A one-dimensional complex A₂B with contact forces

The real line holds two bosons A of mass 1 and charge −1 and one particle B of mass 3 and charge 3. H = Σpᵢ²/2mᵢ + Σgᵢⱼδ(xᵢ − xⱼ) over three pairs (ħ = 1), with the charges' products g(AA) = 1 and g(AB) = −3. Is A₂B stable, and where is the bottom E of its spectrum?

Decimal bounds, including those on the margin of stability, are rounded outwards (lower ones down, upper ones up). Percentages come from the printed bounds.

A pair of reduced mass μ has the cusp exp(−κ|x|), with κ = −μg: κ(AA) = −1 × 1/2 = −1/2 and κ(AB) = 3 × 3/4 = 9/4. So AB is bound at −½ × 9/4 × 3 = −27/8.

Hall–Post: the internal kinetic energy is the sum of the pairs' relative ones with weights (mᵢ + mⱼ)/5, and each weight divides that pair's energy. Dropping the AA repulsion leaves E ≥ −2 × (27/8)/(4/5) = −135/16 = −8.4375.

Barta: E is at least the least Hψ/ψ of any positive ψ. The product ψ of the three cusps cancels every δ, and decays in each gap at the rate a = Σκ of the pairs spanning it. With vᵢ = −∂ᵢ ln ψ/mᵢ, the two orderings up to reflection have
ordering | a | v | Hψ/ψ = −Σ½mv² | probability
AAB | 7/4, 9/2 | −7/4, −11/4, 3/2 | −49/32 − 121/32 − 27/8 = −139/16 | 7/16
ABA | 7/4, 7/4 | −7/4, 0, 7/4 | −49/32 − 49/32 = −49/16 | 9/16
The least value, in AAB, proves E ≥ −139/16 = −8.6875. The probabilities go as 1/Πa, halved for ABA with no separate mirror image, and averaging gives E ≤ −707/128 ≤ −5.5234.

The v need not be a gradient. Squaring ∂ᵢ + mᵢvᵢ proves E ≥ −max Σ½mv² whenever the separation speeds of two neighbours, before and after their exchange, add up to at least −2g: −2 for AA and 6 for AB. The optimum rounds to this, with v reversed and negated in mirror images.
ordering | v | Σ½mv²
AAB | −1.34, −2.34, 1.23 | 5.90495
ABA | −2.43, 0, 2.43 | 5.9049
In AAB, for instance, AA has 2 × (−1) = −2 and AB has 3.57 + 2.43 = 6 with ABA. Hence E ≥ −5.90495.

For an upper bound, let the rate in a gap depend freely on the two groups that it separates: a = 2 for A–AB and 4.2 for B–A₂.
ordering | probability | v | Σ½mv² | contacts Σga
AAB | 0.4878 | −2, −2.2, 1.4 | 7.360 | 2 − 12.6 = −10.6
ABA | 0.5122 | −2, 0, 2 | 4.000 | −6 − 6 = −12
The unrounded entries give E ≤ −5.6780, and sums of 3, 8 and 24 such functions, with identical particles told apart and then symmetrized, give −5.7376, −5.7532 and −5.7545 (0.59 s).

Against E ≤ −5.7545, relative gaps are 47% for Hall–Post, 51% for Barta and 2.6% for the unrounded v, whose bound is −5.90495 (4 ms). Dropping the AA repulsion lowers that to −6.859. Uncertified, the optimum's multipliers (and the trial state) give probability 0.569 (0.517) to AAB and 0.431 (0.483) to ABA, while ⟨δ⟩ is 0.76 (0.92) for AA and 2.10 (2.07) for AB.

Thresholds are −27/8 for A + AB and 0 for B + A₂. So A₂B is stable, by at least 2.3795 and at most 2.5300, against A + AB.